Density-matrix bounds for H₂SiPH as the Si–P bond stretches, (8e, 7o)

The model geometry is planar Cs, with these bond lengths in Å: Si–P 2.07; Si–H1 1.49; Si–H2 1.49; P–H3 1.43. Angles: H1–Si–P 122°, H2–Si–P 127°, H3–P–Si 91°. Dihedral: H1–Si–P–H3 180°. From there Si–P is set to r = 1.8, 2.07, 2.5, 3, 3.5, 4.1 and 5.2 Å, the pieces moving rigidly. At each point H is the Coulomb Hamiltonian of 8 electrons in the 7 natural orbitals of a ¹A′ CASSCF/def2-SVP solution, with 12 inner orbitals (10 a′, 2 a″) kept full. This finite model is defined by its integrals in double precision, and its lower bounds say nothing about the continuum.

Orbitals at 2.07 Å (Cs labels; main atomic weights):
1 (a′): mainly s; P 3s 73%, Si 3p 12%
2 (a′): σ(P–H3); P 3p 60%, H3 1s 35%
3 (a′): σ(Si–P); P 3p 54%, Si 3p 17%
4 (a″): π(Si–P); P 3p 60%, Si 3p 39%
5 (a″): π*(Si–P); Si 3p 57%, P 3p 40%
6 (a′): σ*(Si–P, P–H3); P 3p 49%, H3 1s 24%
7 (a′): σ*(Si–P, P–H3); P 3p 30%, H3 1s 24%, P 3s 15%

E(r) is H's lowest singlet eigenvalue, in millihartree (mEh) from −631.171 hartree. The correlation energy will mean its depth below the restricted Hartree–Fock solution of H that is reached from Φ, the closed-shell determinant of these orbitals with most weight in that state. How do the lower bounds hold up along this path, and do MP2 or coupled cluster fall below them?

Energy bounds are rounded outwards (lower ones down, upper ones up), and MP2, CCSD and CCSD(T) energies towards E. The bounds' gaps, and the percentages that follow, come from the printed numbers.

⟨H⟩ is linear in the one- and two-electron density matrices (the moments), so its minimum under conditions that every state obeys is a lower bound, here certified in interval arithmetic. The minimizing moments are called the optimum. With annihilators a, occupations n = a†a and their total N, ⟨B†B⟩ ≥ 0 for any linear combination B of monomials aa (D), a†a† (Q) or a†a (G). For aaa (T1) or a†aa (T2), the three-electron terms cancel in ⟨B†B + BB†⟩ ≥ 0. The moments are spin-invariant, and obey the sum rules ⟨X(N − 8)⟩ = ⟨XS_z⟩ = 0 for X = 1 or a†a.

Full CI gives the trial state Ψ (¹A′), which is numerically exact, so the gaps below are the lower bounds' own slack.
r | natural occupations | weight of Φ | correlation energy | E ≤
1.8 Å | 2.00 1.97 1.97 1.96 0.05 0.04 0.02 | 0.95 | 51.7 | −8.505
2.07 Å | 1.99 1.97 1.97 1.92 0.09 0.04 0.02 | 0.93 | 61.2 | −61.249
2.5 Å | 1.99 1.97 1.93 1.80 0.20 0.07 0.03 | 0.85 | 84.4 | −31.493
3 Å | 1.99 1.97 1.81 1.55 0.45 0.20 0.03 | 0.69 | 99.9 | 21.973
3.5 Å | 1.99 1.97 1.54 1.24 0.76 0.46 0.03 | 0.45 | 95.9 | 50.943
4.1 Å | 1.99 1.97 1.27 1.07 0.93 0.74 0.03 | 0.28 | 96.1 | 61.591
5.2 Å | 1.99 1.98 1.06 1.01 0.99 0.94 0.03 | 0.20 | 98.7 | 64.529

Lower bounds, with each gap as a share of the correlation energy:
r | DQ | DQG | DQG+T1 | DQG+T1+T2
1.8 Å | −146.7 (267%) | −19.50 (21%) | −11.84 (6.5%) | −8.687 (0.35%)
2.07 Å | −193.3 (216%) | −69.50 (13%) | −64.27 (4.9%) | −61.448 (0.33%)
2.5 Å | −229.9 (235%) | −41.28 (12%) | −35.54 (4.8%) | −31.949 (0.54%)
3 Å | −272 (294%) | 11.83 (10%) | 17.73 (4.2%) | 21.245 (0.73%)
3.5 Å | −319 (386%) | 42.21 (9.1%) | 48.13 (2.9%) | 50.565 (0.39%)
4.1 Å | −364 (443%) | 55.63 (6.2%) | 60.267 (1.4%) | 61.498 (0.097%)
5.2 Å | −419 (490%) | 60.43 (4.2%) | 63.875 (0.66%) | 64.506 (0.023%)
mean seconds | 0.07 | 0.1 | 0.3 | 1.7

Next is the DQG optimum, uncertified. An eigenvalue is the least value of a condition's mean square over B with coefficients of norm 1 (– if above −10⁻⁵).
r | DQG gap | largest difference from Ψ's occupations | T1 eigenvalue | T2 eigenvalue | gap closed by T1
1.8 Å | 10.995 | 0.012 | −0.010 | −0.018 | 70%
2.07 Å | 8.251 | 0.018 | −0.0084 | −0.012 | 63%
2.5 Å | 9.787 | 0.015 | −0.011 | −0.018 | 59%
3 Å | 10.143 | 0.044 | −0.016 | −0.027 | 58%
3.5 Å | 8.733 | 0.034 | −0.028 | −0.043 | 68%
4.1 Å | 5.961 | 0.054 | −0.041 | −0.067 | 78%
5.2 Å | 4.099 | 0.027 | −0.068 | −0.11 | 84%

At 1.8 Å, where the DQG gap is largest in mEh, Ψ has the leading weights |2222000⟩ 0.951, |2220200⟩ 0.014, |2022020⟩ 0.0052 (digits are occupations of that point's natural orbitals, in order). The DQG optimum violates T1, for example on orbitals 3 [σ(Si–P, P–H3)], 4 [π(Si–P)], 5 [π*(Si–P)], 6 [σ*(P–H3)] and 7 [partly outer]. Take B₁ = a₇↑a₆↑a₃↑ and B₂ = a₇↑a₅↑a₄↑ (braces are anticommutators).
rounded mean of | Ψ | DQG
{B₁†, B₁} = n₃↑n₆↑n₇↑ + (1−n₃↑)(1−n₆↑)(1−n₇↑) = 1 − n₃↑ − n₆↑ − n₇↑ + n₃↑n₆↑ + n₃↑n₇↑ + n₆↑n₇↑ | 0.0019 | 0.0006
{B₂†, B₂} = n₄↑n₅↑n₇↑ + (1−n₄↑)(1−n₅↑)(1−n₇↑) | 0.0006 | −0.0006
{B₁†, B₂} = [n₇↑ + (1−n₇↑)]a†₃↑a†₆↑a₅↑a₄↑ = a†₃↑a†₆↑a₅↑a₄↑ | 0.0009 | 0.0020
The last column's −0.0006 for B₂ is already impossible, and the cross term makes it worse. For B = B₁ − B₂, ⟨B†B + BB†⟩ = 0.0006 − 0.0006 − 2×0.0020 = −0.0040, against 0.0007 in Ψ. Alone, this 2×2 block gives E ≥ −19.16, closing 3.1% of the gap.

That optimum also violates T2, for example on orbitals 2 [on P], 3 [σ(Si–P, P–H3)], 4 [π(Si–P)], 5 [π*(Si–P)], 6 [σ*(P–H3)] and 7 [partly outer]. Take B₁ = a†₄↓a₆↑a₅↑, B₂ = a†₆↓a₆↑a₃↑ and B₃ = a†₇↓a₆↑a₂↑.
rounded mean of | Ψ | DQG
{B₁†, B₁} = (1−n₄↓)n₅↑n₆↑ + n₄↓(1−n₅↑)(1−n₆↑) = n₄↓ − n₄↓n₅↑ − n₄↓n₆↑ + n₅↑n₆↑ | 0.9570 | 0.9648
{B₂†, B₂} = n₃↑n₆↑(1−n₆↓) + (1−n₃↑)(1−n₆↑)n₆↓ | 0.0049 | 0.0042
{B₃†, B₃} = n₂↑n₆↑(1−n₇↓) + (1−n₂↑)(1−n₆↑)n₇↓ | 0.0085 | 0.0036
{B₁†, B₂} = −[n₆↑ + (1−n₆↑)]a†₅↑a†₆↓a₄↓a₃↑ = −a†₅↑a†₆↓a₄↓a₃↑ | −0.0172 | −0.0340
{B₁†, B₃} = −[n₆↑ + (1−n₆↑)]a†₅↑a†₇↓a₄↓a₂↑ = −a†₅↑a†₇↓a₄↓a₂↑ | −0.0146 | −0.0367
{B₂†, B₃} = −[n₆↑ + (1−n₆↑)]a†₃↑a†₇↓a₆↓a₂↑ = −a†₃↑a†₇↓a₆↓a₂↑ | −0.0027 | −0.0037
For B = B₁ + 9B₂ + 10B₃, the last column gives ⟨B†B + BB†⟩ = 0.9648 + 81×0.0042 + 100×0.0036 − 18×0.0340 − 20×0.0367 − 180×0.0037 = −0.3470, against 1.1163 in Ψ. Alone, this 3×3 block gives E ≥ −19.33, closing 1.5% of the gap.

At 2.07 Å, Ψ has the leading weights |2222000⟩ 0.928, |2220200⟩ 0.032, |2211110⟩ 0.0089. The DQG optimum violates T2, for example on orbitals 1 [mainly s], 3 [σ(Si–P)], 4 [π(Si–P)], 5 [π*(Si–P)] and 7 [σ*(Si–P, P–H3)]. Take B₁ = a†₅↓a₄↑a₁↑, B₂ = a†₄↓a₇↑a₄↑ and B₃ = a†₃↓a₅↑a₄↑.
rounded mean of | Ψ | DQG
{B₁†, B₁} = n₁↑n₄↑(1−n₅↓) + (1−n₁↑)(1−n₄↑)n₅↓ = n₅↓ + n₁↑n₄↑ − n₁↑n₅↓ − n₄↑n₅↓ | 0.9467 | 0.9418
{B₂†, B₂} = n₄↑(1−n₄↓)n₇↑ + (1−n₄↑)n₄↓(1−n₇↑) | 0.0085 | 0.0072
{B₃†, B₃} = (1−n₃↓)n₄↑n₅↑ + n₃↓(1−n₄↑)(1−n₅↑) | 0.0027 | 0.0005
{B₁†, B₂} = −[n₄↑ + (1−n₄↑)]a†₁↑a†₄↓a₇↑a₅↓ = −a†₁↑a†₄↓a₇↑a₅↓ | −0.0231 | −0.0351
{B₁†, B₃} = [n₄↑ + (1−n₄↑)]a†₁↑a†₃↓a₅↓a₅↑ = a†₁↑a†₃↓a₅↓a₅↑ | −0.0137 | −0.0297
{B₂†, B₃} = −[n₄↑ + (1−n₄↑)]a†₃↓a†₇↑a₅↑a₄↓ = −a†₃↓a†₇↑a₅↑a₄↓ | −0.0020 | −0.0020
For B = B₁ + 6B₂ + 14B₃, the last column gives ⟨B†B + BB†⟩ = 0.9418 + 36×0.0072 + 196×0.0005 − 12×0.0351 − 28×0.0297 − 168×0.0020 = −0.2898, against 0.7851 in Ψ. Alone, this 3×3 block gives E ≥ −69.45, closing 0.6% of the gap.

That optimum also violates T1, for example on orbitals 2 [σ(P–H3)], 3 [σ(Si–P)] and 6, 7 [σ*(Si–P, P–H3)]. Take B₁ = a₇↓a₃↑a₂↑ and B₂ = a₆↓a₃↑a₂↑.
rounded mean of | Ψ | DQG
{B₁†, B₁} = n₂↑n₃↑n₇↓ + (1−n₂↑)(1−n₃↑)(1−n₇↓) = 1 − n₂↑ − n₃↑ − n₇↓ + n₂↑n₃↑ + n₂↑n₇↓ + n₃↑n₇↓ | 0.0045 | 0.0050
{B₂†, B₂} = n₂↑n₃↑n₆↓ + (1−n₂↑)(1−n₃↑)(1−n₆↓) | 0.0053 | 0.0021
{B₁†, B₂} = [n₂↑n₃↑ − (1−n₂↑)(1−n₃↑)]a†₇↓a₆↓ = −(1 − n₂↑ − n₃↑)a†₇↓a₆↓ | −0.0033 | −0.0044
In the last column the cross term's size exceeds the Cauchy–Schwarz limit √(0.0050×0.0021) = 0.0032. For B = B₁ + B₂, ⟨B†B + BB†⟩ = 0.0050 + 0.0021 − 2×0.0044 = −0.0017, against 0.0032 in Ψ. Alone, this 2×2 block gives E ≥ −69.46, closing 0.5% of the gap.

At 5.2 Å, Ψ has the leading weights |2211110⟩ 0.244, |2222000⟩ 0.201, |2220200⟩ 0.196. The DQG optimum violates T1, for example on orbitals 3 [σ(Si–P)], 4 [π(Si–P)], 5 [π*(Si–P)] and 6 [σ*(Si–P)]. Take B₁ = a₅↓a₅↑a₃↑ and B₂ = a₆↓a₅↑a₄↑.
rounded mean of | Ψ | DQG
{B₁†, B₁} = n₃↑n₅↑n₅↓ + (1−n₃↑)(1−n₅↑)(1−n₅↓) = 1 − n₃↑ − n₅↑ − n₅↓ + n₃↑n₅↑ + n₃↑n₅↓ + n₅↑n₅↓ | 0.374 | 0.484
{B₂†, B₂} = n₄↑n₅↑n₆↓ + (1−n₄↑)(1−n₅↑)(1−n₆↓) | 0.166 | 0.015
{B₁†, B₂} = [n₅↑ + (1−n₅↑)]a†₃↑a†₅↓a₆↓a₄↑ = a†₃↑a†₅↓a₆↓a₄↑ | 0.249 | 0.174
In the last column the cross term's size exceeds the Cauchy–Schwarz limit √(0.484×0.015) = 0.085. For B = B₁ − 2B₂, ⟨B†B + BB†⟩ = 0.484 + 4×0.015 − 4×0.174 = −0.152, against 0.042 in Ψ. Alone, this 2×2 block gives E ≥ 60.45, closing 0.5% of the gap.

MP2, CCSD (iterated from the CISD amplitudes) and CCSD(T) are floating-point values for the same H, on the restricted Hartree–Fock solution that Φ relaxes to. A value below a lower bound is marked with the first rung that shows it. A – means that the method was not run, the reference being too poor, or did not converge. Unmarked values lie above E.
r | HOMO–LUMO gap (hartree) | MP2 | CCSD | CCSD(T)
1.8 Å | 0.54 | 5.5 | −7.94 | −8.322
2.07 Å | 0.42 | −43.5 | −60.77 | −61.02
2.5 Å | 0.30 | −4.4 | −29.4 | −30.85
3 Å | 0.26 | 88.2 | 33.5 | 17.1 < DQG+T1
3.5 Å | 0.27 | 125.4 | 62.8 | 50.45 < DQG+T1+T2
4.1 Å | 0.30 | 137.3 | – | –
5.2 Å | 0.31 | 142.9 | 115.6 | 115.6
CCSD(T) is below this H's exact energy at 3 Å and 3.5 Å, at 3 Å by at least 21.245 − 17.1 = 4.145 mEh (4.1% of the correlation energy).

One point's lower bound and another's upper bound enclose E(5.2 Å) − E(2.07 Å), which the trial energies put at 125.778.
conditions | at least | at most | width over that
DQG | 60.43 − (−61.249) = 121.679 | 64.529 − (−69.50) = 134.029 | 9.8%
DQG+T1 | 63.875 − (−61.249) = 125.124 | 64.529 − (−64.27) = 128.799 | 2.9%
DQG+T1+T2 | 64.506 − (−61.249) = 125.755 | 64.529 − (−61.448) = 125.977 | 0.18%
DQG proves that 2.07 Å is the lowest of these points in this orbital space, whereas DQ cannot rule out 1.8 Å, 2.5 Å, 3 Å, 3.5 Å, 4.1 Å or 5.2 Å.